An electron outside a charged metal sphere

The sphere has radius a = 15 and charge 1, and the electron has ℓ = 0. At height z, with the centrifugal term included, v = 0.25/z − 0.25/(z + 30) − 7.5/(z + 15)² + 1/(z + 15). In atomic units H = −½ d²/dz² + V on the continuum z > 0, with a hard wall at 0 and V = −v. Enclose E, the lowest level.

Bounds are rounded outwards (lower ones down, upper ones up). Gaps and percentages come from the printed numbers.

Near 0, v ≈ 0.25/z + 0.025, and far out v ≈ 1/(z + 15) + 1687.5/(z + 15)⁴.

The positive function ψ = z (z + 43)^(3.397) exp(−0.329z) has
  Hψ/ψ = V − 0.0541205 + 0.25/z + 1.196613/(z + 43) − 4.0713045/(z + 43)².
Interval arithmetic shows that this exceeds −0.0553 everywhere, so by Barta's theorem E does too.
Some values, each from the unrounded v:
z | z·v | V | Hψ/ψ
0.2 | 0.255 | −1.28 | −0.0537
0.6 | 0.265 | −0.442 | −0.0539
1 | 0.275 | −0.275 | −0.0542
3 | 0.324 | −0.108 | −0.0549
4 | 0.348 | −0.0870 | −0.0550
6 | 0.392 | −0.0653 | −0.0551
9 | 0.450 | −0.0500 | −0.0548
10 | 0.468 | −0.0468 | −0.0547
30 | 0.681 | −0.0227 | −0.0528

Temple's E ≥ ⟨H⟩ − variance/(ρ − ⟨H⟩) needs a floor ρ under all but one level. Counting nodes in a staircase below V gives ρ = −0.0258. The trial φ = z (1 + 0.04z)exp(−0.29z) has Hφ = z (−0.02885 − 0.001682z)exp(−0.29z) + (V + 0.25/z)φ, so ⟨H⟩ ≈ 0.033076 − 0.087923 = −0.054847, the first term being kinetic, with variance 2.07e-7. Subtracting 2.07e-7/0.0290 gives E ≥ −0.05486.

Lehmann's and Ritz's bounds from z (1 + (α − 0.25)z)exp(−αz), with a geometric sequence of α chosen afresh in each row. The moments (uncertified) are Ritz's, and the variance is that of the mixture with the highest Temple bound. Gaps are relative to the binding at the best upper bound.
functions | first α | ratio | ⟨z⟩ | ⟨v⟩ | variance | lower | upper | gap/binding | seconds, given the α
1 | 0.29 | – | 5.79 | 0.0879 | 2.1e-7 | −0.0548541 | −0.0548468 | 1.3e-4 | 0.02
2 | 0.17 | 1.2 | 5.71 | 0.0886 | 7.9e-8 | −0.0548533 | −0.0548516 | 3.1e-5 | 0.02
3 | 0.24 | 1.3 | 5.72 | 0.0885 | 1.7e-9 | −0.0548526115 | −0.0548526029 | 1.6e-7 | 0.02

So −0.0548526115 ≤ E ≤ −0.0548526029. Half of the variance comes from z < 13 with one function, and from z < 18 with 3. Relative to the binding energy, the earlier lower bound falls short of the best upper one by 0.82% (Barta). The state is bound by about 1490 meV, 0.30 nm above the wall on average.

Some low levels:
level | lower | upper
1 | −0.054853 | −0.054852
2 | −0.025310 | −0.025309
3 | −0.016042 | −0.016041
4 | −0.011307 | −0.011306